The 2sσ level of OH⁸⁺ at R = 2 bohr

An electron in ℝ³ has H = −½Δ − 8/r_A − 1/r_B in atomic units, with A and B fixed 2 apart. In ξ = (r_A+r_B)/2 and η = (r_B−r_A)/2, 2sσ has axial angular momentum m = 0, one node in ξ and no node in η. We enclose the 2sσ eigenvalue E.

Bounds are rounded outwards (lower ones down, upper ones up). Gaps and percentages come from the printed numbers, unless stated otherwise.

At R = 0 the level is the 2s state of charge 9, at −81/8. At large R, 2sσ becomes A's n = 2 parabolic state with n₁ = 1, n₂ = 0, at −8. The multipole series −8 − 1/R + 3/(8R²) − 3/(32R³) estimates −8.41797, without proof.

With E = −(1/2)p², 2r_Ar_B(H−E) splits into
X = −∂(ξ²−1)∂ + p²(ξ²−1) − 18ξ on ξ > 1 and Y = −∂(1−η²)∂ + p²(1−η²) − 14η on |η| < 1.
Let α be X's second eigenvalue, and β Y's lowest. Both grow with p, and they cancel at the p of 2sσ. So any p and λ with α ≥ λ ≥ −β prove E ≥ −(1/2)p², and the reverse inequalities prove the reverse.

For a lower bound take p = 4.13 and λ = 5.3, and put ν = 18/2p = 900/413 and x = 8.26(ξ−1). Expand in Laguerre functions, f = e^(−x/2) Σ cₖLₖ(x). X is the diagonal 16.52(k+1/2) − ν(ν−1) − 18, plus D†D with D = x d/dx + x/2 − 487/413. D†D is a sum of squares that link neighbouring k. Dropping the squares that reach k ≥ 3 can only lower X − 5.3. It leaves a diagonal tail ≥ 31.9 and this form, exact in the proof and rounded here:
−17.61c₀² − 1.090c₁² + 15.43c₂² + (1.179c₀ + c₁)² + (0.1792c₁ + 2c₂)².
Gaussian elimination, here and below on the exact form, gives the pivots −16.2 (c₀), 0.0282 (c₁), 14.9 (c₂). Each negative one counts an eigenvalue under λ, and with one negative pivot, α ≥ 5.3.

On series Σ (2l+1)uₗPₗ(η) of Legendre polynomials, Y + 5.3 has the form Σ [(2l+1)(l²+l−8.7)uₗ² + 14(l+1)(uₗ−uₗ₊₁)² + 17.0569(l+1)(l+2)(uₗ−uₗ₊₂)²/(2l+3)]. Dropping the squares that reach l ≥ 6 leaves a tail ≥ 33.3 and this symmetric 6×6 band matrix:
l | diagonal | to l+1 | to l+2 | pivot
0 | 16.67 | −14 | −11.37 | 16.7
1 | 42.37 | −28 | −20.47 | 30.6
2 | 97.11 | −42 | −29.24 | 43.3
3 | 179.5 | −56 | −37.90 | 61.8
4 | 256.9 | −70 | – | 71.0
5 | 342.2 | – | – | 72.9
With no negative pivot, β ≥ −5.3 and E ≥ −(1/2)(4.13)² ≥ −8.53.

For an upper bound keep every square, but set the coefficients with k ≥ 3 or l ≥ 6 to zero, which can only raise α and β. At p = 4.09, λ = 5.1 and ν = 900/409, X − 5.1 gives
−17.56c₀² − 1.202c₁² + 15.16c₂² + (1.200c₀ + c₁)² + (0.2005c₁ + 2c₂)² + (−0.7995c₂)²,
with pivots −16.1 (c₀), −0.0721 (c₁), 22.0 (c₂), so α < 5.1. Y + 5.1 gives Σ [(2l+1)(l²+l−8.9)uₗ² + 14(l+1)(uₗ−uₗ₊₁)² + 16.7281(l+1)(l+2)(uₗ−uₗ₊₂)²/(2l+3)], which is about −14 at (u₀, u₁, u₂, u₃, u₄, u₅) = (27, 21, 13, 7, 3, 1). So β < −5.1 and E < −8.36.

Keeping N Laguerre and L Legendre terms, and tuning p, gives these bounds on E. The spreads are the distances between the two bounds on α, and on β, at the true p.
N | L | α spread | β spread | lower | upper | gap/(−E) | time
0 | 0 | – | – | −15.2 | none | – | 4 ms
3 | 2 | 0.0003 | 14 | −13.2 | −6.1 | 84% | 6 ms
3 | 4 | 0.0003 | 3 | −9.89 | −8.14 | 21% | 6 ms
3 | 6 | 0.0003 | 0.2 | −8.491 | −8.409 | 0.97% | 6 ms
3 | 8 | 0.0003 | 0.002 | −8.4189 | −8.4176 | 0.015% | 6 ms
3 | 10 | 0.0003 | 1×10⁻⁵ | −8.41788 | −8.41775 | 0.0015% | 7 ms
4 | 10 | 4×10⁻⁶ | 1×10⁻⁵ | −8.4177881 | −8.4177811 | 8.3×10⁻⁵% | 7 ms
5 | 12 | 1×10⁻⁷ | 2×10⁻⁸ | −8.417781800 | −8.417781741 | 7.0×10⁻⁷% | 7 ms
The first row, with no squares, solves 6p + 9/p − 81/p² = 32. With long cuts but one whole group of squares omitted, the bound is −10.9 without p²(1−η²) (29% too low), −9.22 without 14(1−η) (9.5% too low) and −8.92 without D†D (6.0% too low). The estimate −8.41797 was 0.0022% too low.

Uncertified, the eigenfunctions of X and Y for 2sσ have ⟨ξ⟩ = 1.356, ⟨ξ²⟩ = 1.919, ⟨η⟩ = 0.888 and ⟨η²⟩ = 0.802. So ⟨1/r_A⟩ = (1.356 + 0.888)/(1.919 − 0.802) = 2.01, ⟨1/r_B⟩ = (1.356 − 0.888)/(1.919 − 0.802) = 0.419. Their unrounded values give ⟨−½Δ⟩ = 8.07 and, by the virial theorem, dE/dR = 0.17.

Changing the number of η nodes from 0, cuts that reach a gap of 0.01% before rounding give:
level | ξ, η nodes | p | N | L | E
2sσ | 1, 0 | 4.1 | 3 | 9 | [−8.4180, −8.4177]
3pσ | 1, 1 | 2.8 | 3 | 9 | [−4.0058, −4.0054]
4dσ | 1, 2 | 2.2 | 4 | 9 | [−2.5215, −2.5214]
5fσ | 1, 3 | 1.9 | 5 | 9 | [−1.7828, −1.7826]
6gσ | 1, 4 | 1.5 | 6 | 10 | [−1.1728, −1.1727]